A two-dimensional donor in a disc with a magnetic field and a Robin wall: local-energy bounds

In effective atomic units, H = ½(−i∇ + A)² − 1/r acts in the 2D continuum region r < 1.5, with ∂ψ/∂r = −2ψ at r = 1.5. The vector potential A_φ = 2r describes a uniform field B = 4. States go as e^(imφ). Bound E, the lowest level with m = 0, from both sides. Levels are counted within that sector.

Bounds are rounded outwards (lower ones down, upper ones up). Gaps come from the printed numbers.

Here ½(m/r + A_φ)² = 2r².

Put r = 1.5x and write the radial function as f(x). On 0 < x < 1,
  Hf = [−4x f″ − 4f′ − (12 − 81x³)f]/(18x).
The boundary condition is f′(1) = −3f(1). If f > 0 inside, E lies between the extremes of the local energy e = Hf/f (Barta). For e to stay finite, f needs f′(0) = −3f(0) (the cusp).

For f = a₀ + a₁x + a₂x² that means 3a₀ + a₁ = 0 and 3a₀ + 4a₁ + 5a₂ = 0, so f = 5 − 15x + 9x². It has a zero between 0 and 1/2, since f(1/2) = −1/4, and gives no bound.

Degree 4 allows:
  f = 48 − 144x + 172x² − 97x³ + 22x⁴,
  f′ = −144 + 344x − 291x² + 88x³,
  f″ = 344 − 582x + 264x²,
  18x·Hf = −1024x + 1428x² + 3644x³ − 11928x⁴ + 13932x⁵ − 7857x⁶ + 1782x⁷,
  e = (−1024 + 1428x + 3644x² − 11928x³ + 13932x⁴ − 7857x⁵ + 1782x⁶)/(864 − 2592x + 3096x² − 1746x³ + 396x⁴).
Expand both polynomials in x^j(1 − x)^(6 − j):
j | numerator | denominator | ratio
0 | −1024 | 864 | −1.185
1 | −4716 | 2592 | −1.819
2 | −4576 | 3096 | −1.478
3 | −3552 | 1998 | −1.778
4 | −1068 | 774 | −1.380
5 | −205 | 162 | −1.265
6 | −23 | 18 | −1.278
The denominators are positive, so f has no other zero and e is a weighted mean of the ratios. Rows 1 and 0, rounded outwards, prove −1.820 ≤ E ≤ −1.185. Subdivision sharpens that to −1.596 ≤ E ≤ −1.185, with e least near x = 0.50.

Degree 8 does better:
  f = 329 − 987x + 1283x² − 1144x³ + 1119x⁴ − 1110x⁵ + 763x⁶ − 296x⁷ + 50x⁸,
  f′ = −987 + 2566x − 3432x² + 4476x³ − 5550x⁴ + 4578x⁵ − 2072x⁶ + 400x⁷,
  f″ = 2566 − 6864x + 13428x² − 22200x³ + 22890x⁴ − 12432x⁵ + 2800x⁶,
  18x·Hf = −8684x + 25788x² − 31239x³ + 17625x⁴ + 7371x⁵ − 43804x⁶ + 81391x⁷ − 90510x⁸ + 61803x⁹ − 23976x¹⁰ + 4050x¹¹,
  e = (−8684 + 25788x − 31239x² + 17625x³ + 7371x⁴ − 43804x⁵ + 81391x⁶ − 90510x⁷ + 61803x⁸ − 23976x⁹ + 4050x¹⁰)/(5922 − 17766x + 23094x² − 20592x³ + 20142x⁴ − 19980x⁵ + 13734x⁶ − 5328x⁷ + 900x⁸).
Expand both polynomials in x^j(1 − x)^(10 − j):
j | numerator | denominator | ratio
0 | −8684 | 5922 | −1.4664
1 | −61052 | 41454 | −1.4728
2 | −189927 | 129690 | −1.4645
3 | −345999 | 235224 | −1.4709
4 | −401394 | 273906 | −1.4654
5 | −317917 | 215532 | −1.4750
6 | −171271 | 116928 | −1.4648
7 | −63963 | 43488 | −1.4708
8 | −15835 | 10764 | −1.4711
9 | −2415 | 1638 | −1.4744
10 | −185 | 126 | −1.4683
Rows 5 and 2, rounded outwards, prove −1.4751 ≤ E ≤ −1.4644. Subdivision sharpens that to −1.4714 ≤ E ≤ −1.4663, with e least near x = 0.90.

The next level in the sector is Δ ≈ 5.47 higher. Polynomials fitted to flatten e about a numerical solution's energy, checked exactly, give:
degree | lower | upper | gap/Δ | seconds
4 | −1.58 | −1.19 | 0.071 | 0.006
6 | −1.496 | −1.426 | 0.013 | 0.01
8 | −1.46897 | −1.46832 | 1.2e-4 | 0.01
10 | −1.468678 | −1.468629 | 9.0e-6 | 0.01
13 | −1.46865399 | −1.46865385 | 2.6e-8 | 0.03

At E ≈ −1.4687 the eigenfunction's series begins 1 − 3x + 3.90x² − 3.50x³ + 3.53x⁴ − 3.78x⁵, and f/329 begins 1 − 3x + 3.90x² − 3.48x³ + 3.40x⁴ − 3.37x⁵. The printed f of degree 8 has ⟨r⟩ ≈ 0.3997, against 0.3997 for the eigenfunction (both uncertified). Its bounds are 9.3e-4 Δ apart, while its mean energy is only 3.6e-9 Δ above E (from unrounded values).

The sector's lowest level of H + g/r is concave in g, with slope ⟨1/r⟩. Local-energy bounds put it above −1.017 at g = 0.1, above −1.951 at g = −0.1 and below −1.468 at g = 0. The two chords give 4.51 ≤ ⟨1/r⟩ ≤ 4.83.